5 repelling beads joined by 7 springs into two beads bridged by strands of 1, 2, 2 and 2 springs

Classical beads a to e move in three dimensions. Each of the springs ab, ac, bc, bd, be, cd, ce has the energy r²/2, and each of the 10 pairs of beads adds 1/r, r being their distance. Springs can cross. Enclose the lowest energy E₀.

Bounds are rounded outwards (lower ones down, upper ones up), the best c down, and energies in other dimensions up. Gaps come from the printed bounds.

For any w > 0, 1/r ≥ m(w) − wr²/2 with m = (3/2)w^(1/3), and equality at w = 1/r³. Giving each pair a weight w leaves Σ m(w) plus a quadratic form in the positions, with the matrix Ω = L − L(w), where L is the springs' graph Laplacian and L(w) that of the weights. So Ω ⪰ 0 proves E₀ ≥ Σ m(w).

Equal weights. The degrees are 2, 4, 4, 2, 2, and det(λ − L) = λ(λ − 2)²(λ − 5)². Its lowest nonzero root, 2, must cover the eigenvalue 5w of L(w), so w = 0.4 and E₀ ≥ 11.05.

Paths. There are 7, 3 pairs at graph distances D = 1, 2. Try w = c/D³. By Cauchy–Schwarz a pair's r² is at most D times the sum of r² along a shortest path, so it loads each spring there by c/D², shared equally among such paths. The loads, divided by c, are
ab ac bd be cd ce: 1 + 1/4 = 1.25
bc: 1
Loads up to 1 keep Ω ⪰ 0, so c ≈ 0.8000. The unrounded c gives m ≈ 1.3925, 0.6962 and E₀ ≥ 11.83. Testing Ω directly allows c = 0.8421, for 12.04.

Free weights. E is convex in the Gram matrix of the beads, so its minimum in 4 dimensions is easy to find, and its unrounded distances give the best w, here rounded down.
pairs | D | r | w | m
ab ac bd be cd ce | 1 | 1.112 | 0.727 | 1.348764
bc | 1 | 0.892 | 1.4 | 1.678033
ad ae de | 2 | 1.765 | 0.181 | 0.848498
Ω has the diagonal 0.184, 0.419, 0.419, 0.184, 0.184, and exact elimination finds only the positive pivots 0.184, 0.01, 0.01, 0.002. So E₀ ≥ 12.3161. Weights of 14 digits (<0.01 s) give 12.324579, and with the best of 150 descents in 3D,
12.324579 ≤ E₀ ≤ 12.324580.

Relative to the upper bound, the gap is 10% with equal weights, 4.0% with paths, 2.3% with the best c and under 0.0001% with free weights. The relaxed optimum spans 3 dimensions (numerically), with Σx² = 1.56, 1.56, 0.398 along its principal axes. The best energies found in 1D (14.7402) and in 2D (12.7123) obey the same bound.